N-representability conditions along a potential curve: starting from 5 electrons in 7 orbitals of Sc(CH₂)F⁻ with its Sc–F bond stretched to 2.15 Å

We compare three geometries.
A. Sc(CH₂)F⁻, linear at the metal, with its Sc–F bond stretched from 1.89 to 2.15 Å. It lies in the yz plane. Bond lengths in Å: Sc–C 1.94.
B. Sc(CH₂)F⁻, linear at the metal, with its Sc–F bond stretched from 1.89 to 2.90 Å. It lies in the yz plane. Bond lengths in Å: Sc–C 1.94.
C. Sc(CH₂)F⁻, linear at the metal, with its Sc–F bond stretched from 1.89 to 4.05 Å. It lies in the yz plane. Bond lengths in Å: Sc–C 1.94.

We keep 5 electrons in 7 localized ROHF/def2-SVP orbitals of the doublet, and freeze the other 34. Filled in the mean field: 1 = σ(Sc–C), 2 = πx(Sc–C). Half filled: 3 = sd(Sc). Empty: 4 = dxy(Sc), 5 = dx²−y²(Sc), 6 = πx*(Sc–C), 7 = σ*(Sc–C).

H = Σ h_pq E_pq + ½ Σ (pq|rs)(E_pq E_rs − δ_qr E_ps), where E_pq = a_p†a_q + b_p†b_q, and a and b annihilate up and down electrons. Our bounds are for this finite model, defined by these rounded integrals, with h_pq = h_qp, (pq|rs) = (qp|rs) = (rs|pq) and all others zero. Repulsion integrals under 10 were replaced by their mean field. All energies are in millihartree. H leaves out the nuclear repulsion and the frozen electrons' energy, which change with the geometry, so only the gaps can be compared between geometries. Each integral is given at A/B/C.
h11 = −1916/−1950/−1981, h22 = −1495/−1531/−1564, h33 = −935/−1028/−1062, h44 = −1187/−1252/−1313, h55 = −1187/−1253/−1313, h66 = −1217/−1292/−1357, h77 = −996/−1104/−1227, h13 = 102/111/122, h17 = 150/170/167, h26 = 78/68/63, h35 = −3/−4/−5, h37 = 136/144/139, h57 = −17/−17/−16
(11|11) = 582/575/570, (11|22) = 434/432/431, (11|33) = 240/258/255, (11|44) = 327/333/337, (11|55) = 327/333/337, (11|66) = 384/390/395, (11|77) = 377/380/394, (22|22) = 405/407/406, (22|33) = 218/230/229, (22|44) = 288/290/295, (22|55) = 288/291/297, (22|66) = 341/346/354, (22|77) = 306/306/318, (33|33) = 240/272/276, (33|44) = 311/339/340, (33|55) = 310/338/338, (33|66) = 286/310/306, (33|77) = 283/298/304, (44|44) = 553/553/553, (44|55) = 529/529/528, (44|66) = 469/467/460, (44|77) = 449/427/435, (55|55) = 552/552/551, (55|66) = 471/469/462, (55|77) = 449/426/435, (66|66) = 488/485/479, (66|77) = 449/429/436, (77|77) = 465/432/450
(12|12) = 56/56/55, (13|13) = 10/11/11, (16|16) = 11/11/12, (17|17) = 64/75/83, (26|26) = 76/80/88, (34|34) = 16/18/18, (35|35) = 16/18/18, (37|37) = 36/37/35, (45|45) = 12/12/12, (46|46) = 17/17/17, (47|47) = 15/13/14, (56|56) = 17/17/16, (57|57) = 15/14/14, (67|67) = 15/15/15
(11|13) = −48/−48/−52, (11|17) = −78/−87/−89, (11|26) = −38/−37/−37, (11|37) = −39/−42/−40, (22|13) = −25/−25/−29, (22|17) = −51/−59/−60, (22|26) = −48/−50/−50, (22|37) = −29/−30/−30, (33|13) = 0/−14/−12, (33|17) = 25/31/35, (33|26) = 38/46/49, (33|37) = −38/−44/−40, (44|13) = −26/−32/−31, (44|17) = 65/66/70, (44|26) = 94/96/101, (44|35) = 0/−13/−14, (44|37) = −95/−95/−89, (55|13) = −26/−32/−31, (55|17) = 65/66/70, (55|26) = 94/97/102, (55|35) = 0/−10/−11, (55|37) = −95/−94/−88, (55|57) = 0/−10/−11, (66|13) = −35/−39/−39, (66|17) = 34/31/29, (66|26) = 59/58/55, (66|37) = −85/−84/−75, (66|57) = −13/−14/−14, (77|13) = −39/−42/−42, (77|17) = 39/29/32, (77|26) = 59/51/55, (77|35) = 0/0/−10, (77|37) = −88/−80/−74, (77|57) = 0/0/−10
(12|16) = −10/−10/−12, (12|27) = −10/−11/−13, (12|67) = 13/14/15, (13|37) = 11/14/12, (17|26) = 56/61/68, (17|37) = −27/−27/−26, (26|37) = −30/−30/−29

We want one set of conditions that bounds the energy E of the lowest doublet well at all three geometries. Which are needed where? The variational 2-RDM (two-electron reduced density matrix) lower bound, or bootstrap, is a semidefinite program. Its unknowns are the one- and two-body moments (expectation values), and it minimizes ⟨H⟩ under conditions that the true state meets. The moments that it finds, the minimizer, need not be those of any state. They can be taken real, and averaged over spin rotations and the changes of orbitals' signs that leave H unchanged. For an open shell, averaging over rotations makes the program smaller but the bound weaker. We start with the sum rules ⟨N⟩ = 5, ⟨E_pq N⟩ = 5⟨E_pq⟩ and ⟨S²⟩ = ¾, and with ⟨O†O⟩ ≥ 0 for every O that removes two electrons (the P condition), adds two (Q) or moves one (G). At each step we try further conditions, going on to larger ones, up to a limit, if none gains much. We shortlist them by their results, and from that list keep the cheapest that lowers the largest gap at least three quarters as much as the best.

For orbital 1, say, α1 = a1†a1, β1 = b1†b1, α1′ = 1 − α1, n1 = E11, m1 = 2 − n1, q1 = n1 − 1, S1 is its spin, and z1, s1 and d1 project on zero, single and double occupation. Numbers are computed in floating point unless they are called proved. Proved bounds are rounded outwards. Unproved energies and gains can be off by 1 in their last digit, as we round them so that they add up. Working uses the printed numbers, an expectation value given without working uses the unrounded moments, and a 0 may be a small number rounded.

The upper bounds come from trial states. Their main configurations are given as the number of electrons in each orbital, with their weights rounded down.
At A, the lowest doublet eigenvector is at −4267.654, with 2210000 95.8%, 2010020 1.3%, 1110011 1.1%, 2110010 0.52%, 2100011 0.34%, 0210002 0.18%.
At B, the lowest doublet eigenvector is at −4461.818, with 2210000 94.3%, 2010020 1.6%, 1110011 1.5%, 2110010 0.82%, 2100011 0.47%, 2200100 0.41%.
At C, the lowest doublet eigenvector is at −4647.879, with 2210000 92.8%, 2010020 2.0%, 1110011 1.9%, 2110010 0.89%, 2200100 0.66%, 2100011 0.46%.

Step 1. P, Q and G leave gaps of 1.593, 2.312 and 2.666.

We look at A. We show a few of the moments, rounded, in units of 10⁻⁴. We mostly pick ones that differ a lot from the trial state's, or that a test below depends on.
moment | meaning | trial state | minimizer
m2 | holes in πx(Sc–C) | 498 | 576
q3 | excess electrons in sd(Sc) | −50 | 5
m1n7 | holes in σ(Sc–C) times electrons in σ*(Sc–C) | 227 | 285
S1·S3 | spin correlation of σ(Sc–C) and sd(Sc) | −14 | −72
S2·S3 | spin correlation of πx(Sc–C) and sd(Sc) | −2 | 59
E73 | an electron from sd(Sc) to σ*(Sc–C) | 152 | 82
E71² | a pair from σ(Sc–C) to σ*(Sc–C) | −825 | −983
Against the trial state, the minimizer changes the terms of H that move no electrons by +2.76. Among the others, it saves most on moving a pair from σ(Sc–C) to σ*(Sc–C) (−1.01), then an electron from sd(Sc) to σ*(Sc–C) (−0.81), then an electron from σ(Sc–C) to σ*(Sc–C) (−0.69).

To find the numbered tests, we scan thousands of simple inequalities at the minimizer, and pick a few that it breaks, favouring short ones with a large estimated gain.

(1) X = α3 + α7 − α1′ takes integer values, so X(X − 1) ≥ 0.
⟨½X(X − 1)⟩ = ⟨α1′ − α1′α3 − α1′α7 + α3α7⟩ = 103 − 71 − 100 + 45 = −23, which is impossible. The trial state gives 0.3.

We look at B.
moment | meaning | trial state | minimizer
m1n7 | holes in σ(Sc–C) times electrons in σ*(Sc–C) | 329 | 419
S1·S3 | spin correlation of σ(Sc–C) and sd(Sc) | −22 | −79
S2·S3 | spin correlation of πx(Sc–C) and sd(Sc) | −3 | 53
E73 | an electron from sd(Sc) to σ*(Sc–C) | 305 | 223
E71² | a pair from σ(Sc–C) to σ*(Sc–C) | −1042 | −1262
Against the trial state, the minimizer changes the terms of H that move no electrons by +3.96. Among the others, it saves most on moving a pair from σ(Sc–C) to σ*(Sc–C) (−1.64), then an electron from sd(Sc) to σ*(Sc–C) (−1.06), then an electron from σ(Sc–C) to σ*(Sc–C) (−0.97).

(2) X = α3 + β5 + α7 − α1′ takes integer values, so X(X − 1) ≥ 0.
⟨½X(X − 1)⟩ = ⟨α1′ − α1′α3 − α1′β5 − α1′α7 + α3β5 + α3α7 + β5α7⟩ = 144 − 91 − 1 − 143 + 0 + 64 + 0 = −27, which is impossible. The trial state gives 0.6.

We look at C.
moment | meaning | trial state | minimizer
d7 | σ*(Sc–C) doubly occupied | 53 | 94
z1 | σ(Sc–C) empty | 47 | 81
S1·S3 | spin correlation of σ(Sc–C) and sd(Sc) | −23 | −102
S3·S6 | spin correlation of sd(Sc) and πx*(Sc–C) | 3 | 52
E71² | a pair from σ(Sc–C) to σ*(Sc–C) | −1208 | −1453
Against the trial state, the minimizer changes the terms of H that move no electrons by +4.73. Among the others, it saves most on moving a pair from σ(Sc–C) to σ*(Sc–C) (−2.04), then two electrons from σ(Sc–C) and πx(Sc–C) to πx*(Sc–C) and σ*(Sc–C) (−1.57), then an electron from sd(Sc) to σ*(Sc–C) (−1.02).

Erdahl's T2 condition is ⟨O†O + OO†⟩ ≥ 0 for any sum O of products of a creator followed by two annihilators. The three-body terms cancel.
(3) This tests the amplitude for moving an electron from σ(Sc–C) to sd(Sc) with the T2 operators u = b7†a1a7, v = b1†a1a3 and w = b3†a3a7, writing (u,v) for ⟨u†v + vu†⟩.
(u,u) = ⟨α1α7β7′ + α1′α7′β7⟩ = ⟨α7 − α1′α7 + α1′β7 − α7β7⟩ = 214 − 184 + 84 − 94 = 20
(v,v) = ⟨α1β1′α3 + α1′β1α3′⟩ = ⟨α1′ − α1′β1′ − α1′α3 + β1′α3⟩ = 186 − 81 − 117 + 49 = 37
(w,w) = ⟨α3β3′α7 + α3′β3α7′⟩ = ⟨β3 − α3β3 + α3α7 − β3α7⟩ = 4962 − 36 + 89 − 76 = 4939
(u,v) = ⟨−a3†b7†b1a7⟩ = 50
(u,w) = ⟨−a3†b7†b3a1⟩ = 302
(v,w) = ⟨a7†b1†b3a1⟩ = −5
For O = 19u − 13v − w, (O,O) = 361(20) + 169(37) + 4939 − 494(50) − 38(302) + 26(−5) = −17894, which is impossible. The trial state gives 13637.

(4) W = 2 S1·S7 + S1·S3 vanishes unless σ(Sc–C) has an unpaired electron. If only orbital 7 has one too, W ≥ −3/2, and if only 3 has, W ≥ −¾. If both have, W is ¾ in the quartet and −¾ ± ½√3 in the doublets. So, rounding down, W ≥ −(13/8) s1.
⟨(13/8) s1 + 2 S1·S7 + S1·S3⟩ = (13/8)(209) + 2(−150) + (−102) ≈ −62, which is impossible. The trial state gives 47. Mixing in 62/109 ≈ 57% of the trial state would repair it, so alone it can close at most that much of the gap.

T1 is like T2, but for products of three annihilators. Braces limit O to some orbitals. Three sets in braces give the orbitals for each of O's three factors. Doublet or quartet limits O to that spin. We can ask that a few orbitals have a positive reduced density matrix, with only the electron numbers and spins that the other orbitals can complete. Its higher moments are new unknowns, shared with any other condition on those orbitals.
A condition's cost is its number of Lagrange multipliers: one for an equation or inequality, and r(r + 1)/2 for each spin block with r rows, which makes 3724 for P, Q and G. Its gain is the rise in the bound when we add it and solve again.
To search for good orbitals for a type of condition, we estimate the gains of many choices at one geometry, solve with up to three of the most promising, and list the best at that geometry. Other candidates may just take the orbitals of a numbered test. In all we solve with 16 conditions, and list 9.
condition | cost | gain at A | gain at B | gain at C | largest gap
(1) alone | 1 | 0.137 | 0.132 | 0.122 | 2.544
(2) alone | 1 | 0.134 | 0.129 | 0.115 | 2.551
(4) alone | 1 | 0.024 | 0.028 | 0.057 | 2.609
T1 on {1,3,7} | 37 | 0.434 | 0.559 | 0.537 | 2.129
quartet T2 on {1,3,7} | 45 | 0.301 | 0.420 | 0.434 | 2.232
density matrix of {1,3,7} | 104 | 0.773 | 1.056 | 1.047 | 1.619
T2 on {1,7}†{1,3}{3,7} | 126 | 0.391 | 0.460 | 0.484 | 2.182
quartet T2 on {1,3,7}†{1,3,7}{2,3,7} | 171 | 0.301 | 0.420 | 0.434 | 2.232
T1 on {2,6}{1,3,7}{1,3,7} | 192 | 0.587 | 0.821 | 0.741 | 1.925
We keep the density matrix of {1,3,7}, and the gaps become 0.820, 1.256 and 1.619.

Step 2. The largest gap is at C.
moment | meaning | trial state | minimizer
m2 | holes in πx(Sc–C) | 799 | 875
m1n6 | holes in σ(Sc–C) times electrons in πx*(Sc–C) | 239 | 261
m2n6 | holes in πx(Sc–C) times electrons in πx*(Sc–C) | 1255 | 1376
S2·S3 | spin correlation of πx(Sc–C) and sd(Sc) | −4 | −23
E71² | a pair from σ(Sc–C) to σ*(Sc–C) | −1208 | −1389

(5) X = α1′ + α2′ − α6 takes integer values, so X(X − 1) ≥ 0.
⟨½X(X − 1)⟩ = ⟨α6 + α1′α2′ − α1′α6 − α2′α6⟩ = 429 + 64 − 67 − 429 = −3, which is impossible. The trial state gives 0.1.

(6) This tests the amplitude for moving a pair from πx(Sc–C) to πx*(Sc–C) with the T2 operators u = b7†a2a6, v = b6†a2a7 and w = b2†a6a7.
(u,u) = ⟨α2α6β7′ + α2′α6′β7⟩ = ⟨α6 − α2′α6 + α2′β7 − α6β7⟩ = 429 − 429 + 77 − 79 = −2, which is already impossible
(v,v) = ⟨α2β6′α7 + α2′β6α7′⟩ = ⟨α7 + α2′β6 − α2′α7 − β6α7⟩ = 208 + 259 − 88 − 79 = 300
(w,w) = ⟨β2′α6α7 + β2α6′α7′⟩ = ⟨1 − β2′ − α6 − α7 + β2′α6 + β2′α7 + α6α7⟩ = 10000 − 438 − 429 − 208 + 259 + 77 + 89 = 9350
(u,v) = ⟨−a7†b7†b6a6⟩ = 9
(u,w) = ⟨a7†b7†b2a2⟩ = 126
(v,w) = ⟨−a6†b6†b2a2⟩ = 1474
For O = 20u + 3v − w, (O,O) = 400(−2) + 9(300) + 9350 + 120(9) − 40(126) − 6(1474) = −1554, which is impossible. The trial state gives 2180.

We solve with 31 conditions, and list 11. From a long list like this one we also drop some at random, but never the best of all at that geometry.
condition | cost | gain at A | gain at B | gain at C | largest gap
(6) with any coefficients | 6 | 0.017 | 0.023 | 0.035 | 1.584
T1 on {1,2,6} | 37 | 0.015 | 0.020 | 0.032 | 1.587
quartet T2 on {2,6,7} | 45 | 0.020 | 0.024 | 0.037 | 1.582
density matrix of {1,2,6} | 104 | 0.030 | 0.046 | 0.077 | 1.542
density matrix of {2,6,7} | 104 | 0.026 | 0.043 | 0.075 | 1.544
T2 on {1,2,7}†{6}{2,6,7} | 141 | 0.019 | 0.041 | 0.070 | 1.549
quartet T2 on {1,6,7}†{1,6,7}{2,6,7} | 171 | 0.021 | 0.037 | 0.060 | 1.559
T1 on {1,2,6,7} | 220 | 0.038 | 0.066 | 0.116 | 1.503
T1 on {1,2,3,6,7} | 875 | 0.278 | 0.422 | 0.449 | 1.170
quartet T2 on {1,2,3,6,7} | 1275 | 0.158 | 0.230 | 0.271 | 1.348
quartet T2 on {1,2,5,6,7}†{1,3,6,7}{2,3,6,7} | 1275 | 0.138 | 0.209 | 0.255 | 1.364
We keep T1 on {1,2,3,6,7}, and the gaps become 0.542, 0.834 and 1.170.

Step 3. The largest gap is at C.
moment | meaning | trial state | minimizer
m2 | holes in πx(Sc–C) | 799 | 853
n6 | electrons in πx*(Sc–C) | 798 | 844
m2n6 | holes in πx(Sc–C) times electrons in πx*(Sc–C) | 1255 | 1335
E71² | a pair from σ(Sc–C) to σ*(Sc–C) | −1208 | −1312
E71E62 | electrons from σ(Sc–C) to σ*(Sc–C) and from πx(Sc–C) to πx*(Sc–C) | −2650 | −2781

T2′ extends T2 by letting each of its two squares add its own single annihilators, on any of the same orbitals, to O.
We solve with 26 conditions, and list 12.
condition | cost | gain at A | gain at B | gain at C | largest gap
T2 on {1,2,7}†{2,6}{2,6,7} | 345 | 0.002 | 0.006 | 0.010 | 1.160
density matrix of {1,2,6,7} | 847 | 0.110 | 0.156 | 0.215 | 0.955
T1 on {1,2,3}{1,3,6}{1,3,5,6,7} | 1171 | 0.010 | 0.023 | 0.020 | 1.150
T1 on {1,3,7}{1,3,6,7}{1,2,3,5,7} | 1264 | 0.020 | 0.036 | 0.033 | 1.137
quartet T2 on {1,2,3,6,7} | 1275 | 0.000 | 0.001 | 0.001 | 1.169
density matrices of {1,2,6,7} and {1,3,5,7} | 1694 | 0.136 | 0.187 | 0.270 | 0.900
T1 on {1,2,3,5,6,7} | 2695 | 0.036 | 0.060 | 0.066 | 1.104
quartet T2 on {1,2,5,6,7}†{1,3,5,6,7}{2,3,5,6,7} | 2850 | 0.001 | 0.001 | 0.003 | 1.167
T2′ on {1,3,5,7} | 2928 | 0.005 | 0.008 | 0.014 | 1.156
quartet T2 on {1,2,3,4,5,6,7}†{1,3,5,6,7}{2,3,5,6,7} | 5565 | 0.001 | 0.002 | 0.003 | 1.167
all of T1 | 6958 | 0.037 | 0.063 | 0.071 | 1.099
T2 on {1,2,3,6,7}†{1,2,6,7}{2,3,6,7} | 7945 | 0.212 | 0.231 | 0.308 | 0.862
We keep the density matrices of {1,2,6,7} and {1,3,5,7}, and the gaps become 0.406, 0.647 and 0.900.

Step 4. The largest gap is at C.
moment | meaning | trial state | minimizer
m2 | holes in πx(Sc–C) | 799 | 843
S2·S3 | spin correlation of πx(Sc–C) and sd(Sc) | −4 | −19
S3·S6 | spin correlation of sd(Sc) and πx*(Sc–C) | 3 | 16
E62² | a pair from πx(Sc–C) to πx*(Sc–C) | −2807 | −2909
E71E62 | electrons from σ(Sc–C) to σ*(Sc–C) and from πx(Sc–C) to πx*(Sc–C) | −2650 | −2721

We solve with 6 conditions, and list 3.
condition | cost | gain at A | gain at B | gain at C | largest gap
density matrix of {1,2,3,7} | 847 | 0.084 | 0.151 | 0.179 | 0.721
quartet T2 on {1,2,3,5,6,7} | 4095 | 0.000 | 0.000 | 0.001 | 0.899
all of T1 | 6958 | 0.027 | 0.053 | 0.067 | 0.833
We keep the density matrix of {1,2,3,7}, and the gaps become 0.322, 0.496 and 0.721.

Step 5. The largest gap is at C.
moment | meaning | trial state | minimizer
m2 | holes in πx(Sc–C) | 799 | 837
S2·S3 | spin correlation of πx(Sc–C) and sd(Sc) | −4 | −21
S3·S6 | spin correlation of sd(Sc) and πx*(Sc–C) | 3 | 19
E62² | a pair from πx(Sc–C) to πx*(Sc–C) | −2807 | −2903
E71E62 | electrons from σ(Sc–C) to σ*(Sc–C) and from πx(Sc–C) to πx*(Sc–C) | −2650 | −2697

We solve with 7 conditions, and list 4.
condition | cost | gain at A | gain at B | gain at C | largest gap
quartet T2 on {2,3,5,6,7} | 1275 | 0.000 | 0.000 | 0.001 | 0.720
all of T1 | 6958 | 0.011 | 0.016 | 0.027 | 0.694
T2 on {1,2,3,6,7}†{1,2,6,7}{2,3,6,7} | 7945 | 0.125 | 0.169 | 0.271 | 0.450
quartet T2 on {2,3,4,5,6,7}†{1,3,4,5,6,7}{2,3,4,5,6,7} | 8001 | 0.000 | 0.000 | 0.001 | 0.720
We keep T2 on {1,2,3,6,7}†{1,2,6,7}{2,3,6,7}, and the gaps become 0.197, 0.327 and 0.450.

In one more step we find no promising test that differs much from the earlier ones. We solve with 10 conditions, but the one that we would keep lowers the largest gap by only 5%. We stop without it.

The non-parallelity error, the largest gap less the smallest, has gone from 1.073 to 0.253. For comparison, P, Q and G would leave 0.607, 0.917 and 1.280 with all of T1 at a cost of 6958, or 0.095, 0.158 and 0.213 with all of T2′ at a cost of 74781.

For the member of the multiplet with Sz = S, which S₊ annihilates, instead of the average over rotations, P, Q and G alone would cost 10675 and leave an energy gap of 0.379 at A, 0.703 at B and 1.090 at C.

For the conditions that we kept, the Lagrange multipliers write H as a constant plus terms with nonnegative expectation values (a sum-of-squares certificate, too long to print). Rounding them and the trial states, checking in exact arithmetic and rounding the result outwards proves −4267.852 ≤ E(A) ≤ −4267.654, −4462.146 ≤ E(B) ≤ −4461.817 and −4648.330 ≤ E(C) ≤ −4647.878.
Evaluating the certificate in the trial state shows where the remaining gap at C is, rounded so as to add up: 0.026 in P, 0.010 in Q, 0.204 in G, 0.001 in T1 on {1,2,3,6,7}, 0.066 in the density matrices of {1,2,6,7} and {1,3,5,7}, 0.031 in the density matrix of {1,2,3,7} and 0.112 in T2 on {1,2,3,6,7}†{1,2,6,7}{2,3,6,7}. The other condition has under 0.001.